The mixture A₃B₃C₂ in a one-dimensional trap, with contact forces

Three bosons A of mass 1, three bosons B of mass 6 and two bosons C of mass 3 move in ℝ, each with p²/2m + ½mx² (ħ = ω = 1). A pair at distance r has V = 0.25δ(r) for AA, V = −0.25δ(r) for AB, V = −δ(r) for AC, V = 0 for BB, V = −0.25δ(r) for BC and V = 0.5δ(r) for CC. E is the ground-state energy.

Bounds, including those on the pairs' levels, are rounded outwards (lower ones down, upper ones up). The gap and percentages come from the printed numbers.

The total mass is 3 + 18 + 6 = 27. Post's identity makes H − 1/2 a sum of pair terms ½wp² + ½kr² + V, with k = mm′/27 and w = (m + m′)²/(27mm′). For gδ(r) the lowest level is η√(wk), where 2Γ(¾ − η/2)/Γ(¼ − η/2) = −γ and γ = g/(w³k)^¼.
pair | number | k | w | √(wk) | γ | η | level ≥
AA | 3 | 1/27 | 4/27 | 0.07407 | 2.3865 | 1.1313 | 0.0837
AB | 9 | 2/9 | 49/162 | 0.25926 | −0.892755 | −0.22057 | −0.0572
AC | 6 | 1/9 | 16/81 | 0.14815 | −5.845671 | −17.07863 | −2.5302
BB | 3 | 4/3 | 4/27 | 0.4444 | 0 | 0.5000 | 0.2222
BC | 6 | 2/3 | 1/6 | 0.3333 | −1.0607 | −0.4153 | −0.1385
CC | 1 | 1/3 | 4/27 | 0.2222 | 2.75568 | 1.1680 | 0.2595
So E ≥ 0.5 + 3 × 0.0837 − 9 × 0.0572 − 6 × 2.5302 + 3 × 0.2222 − 6 × 0.1385 + 0.2595 = −14.8498.

The internal kinetic energy of A₃, B₃ and C₂ can be reshared, since any normalized mix of pᵢ − P/N, pⱼ − P′/N′ and two species' relative momentum is conjugate to r, with P and P′ their total momenta. A share s from N bosons of total mass M gives like pairs w = 4s/M, and n unlike pairs √w = Σ√(s(N − 1)²/Mn) + √((M + M′)²/27MM′n). A gives 0.012 (was 1/9) to AA, 0.166 (was 2/3) to AB and 0.822 (was 2/9) to AC; B gives 0.36 (was 1/9) to AB, 0.139 (was 2/3) to BB and 0.501 (was 2/9) to BC; C gives 0.749 (was 1/9) to AC, 0.211 (was 2/3) to BC and 0.04 (was 2/9) to CC (0.18 s to optimize).
pair | w, rounded down | √(wk) | γ | η | level ≥
AA | 0.012 × 4/3 ≥ 0.016000 | 0.02434 | 12.668 | 1.4138 | 0.0344
AB | [√(0.166 × 4/27) + √(0.36 × 2/81) + √(49/1458)]² ≥ 0.18872 | 0.2048 | −1.2717 | −0.6916 | −0.1417
AC | [√(0.822 × 2/9) + √(0.749 × 1/36) + √(1/36)]² ≥ 0.54509 | 0.2461 | −2.73029 | −3.6946 | −0.9093
BB | 0.139 × 2/9 ≥ 0.030888 | 0.2029 | 0 | 0.5000 | 0.1014
BC | [√(0.501 × 1/27) + √(0.211 × 1/36) + √(8/243)]² ≥ 0.15540 | 0.3219 | −1.11783 | −0.4866 | −0.1567
CC | 0.04 × 2/3 ≥ 0.026666 | 0.09428 | 9.972 | 1.3917 | 0.1312
Now E ≥ 0.5 + 3 × 0.0344 − 9 × 0.1417 − 6 × 0.9093 + 3 × 0.1014 − 6 × 0.1567 + 0.1312 = −6.6327.

From above take exp(−½Σar²), with a = 0.014 for AA, 0.56 for AB, 0.94 for AC, 1.6 for BB, 1.5 for BC and 0.02 for CC. A pair has ⟨r²⟩ = (1/2)R and ⟨δ⟩ = 1/√(πR), where R is its resistance in a network of conductances a. Modes within A have stiffness 3 × 0.014 + 3 × 0.56 + 2 × 0.94 = 3.602, within B have stiffness 3 × 0.56 + 3 × 1.6 + 2 × 1.5 = 9.48 and within C have stiffness 3 × 0.94 + 3 × 1.5 + 2 × 0.02 = 7.36. Energies are rounded up.
pair | R | (1/4)a(1/m + 1/m′) | (1/4)kR | ⟨V⟩ | all such pairs
AA | 2/3.602 ≈ 0.5552 | 0.0070 | 0.0052 | 0.1893 | 0.6045
AB | (2/3)/3.602 + (2/3)/9.48 + 1/8.507 ≈ 0.3730 | 0.1634 | 0.0208 | −0.2309 | −0.4203
AC | (2/3)/3.602 + (1/2)/7.36 + 1/8.8708 ≈ 0.36575 | 0.3134 | 0.0102 | −0.9328 | −3.6552
BB | 2/9.48 ≈ 0.2110 | 0.1334 | 0.0704 | 0 | 0.6114
BC | (2/3)/9.48 + (1/2)/7.36 + 1/11.66 ≈ 0.2240 | 0.1875 | 0.0374 | −0.2980 | −0.4386
CC | 2/7.36 ≈ 0.2717 | 0.0034 | 0.0227 | 0.5412 | 0.5673
With the centre of mass, E ≤ −2.2309.

So −6.6327 ≤ E ≤ −2.2309. The gap 4.4018 is 42% of the trial state's Σ|⟨V⟩| = 10.6, and resharing closed 65% of Post's. Gaussians of the unrounded widths overshoot the reshared levels by totals of 0.5019 for AA, 0.5230 for AB, 2.1557 for AC, 0.0168 for BB, 0.4172 for BC and 0.4572 for CC, leaving 0.3300 for the trial state's extra kinetic energy and rounding. Attraction wins, as E is below the free 4. Without the trap this state has internal energy −3.453 or less, so some of the atoms bind by themselves.

Changing only AB gives:
V for AB | A's share to AB | Post | reshared | upper
0.25δ(r) | 0.032 | −12.321 | −3.209 | 1.252
−0.125δ(r) | 0.078 | −13.871 | −5.121 | −1.242
−0.5δ(r) | 0.339 | −17.892 | −10.334 | −4.505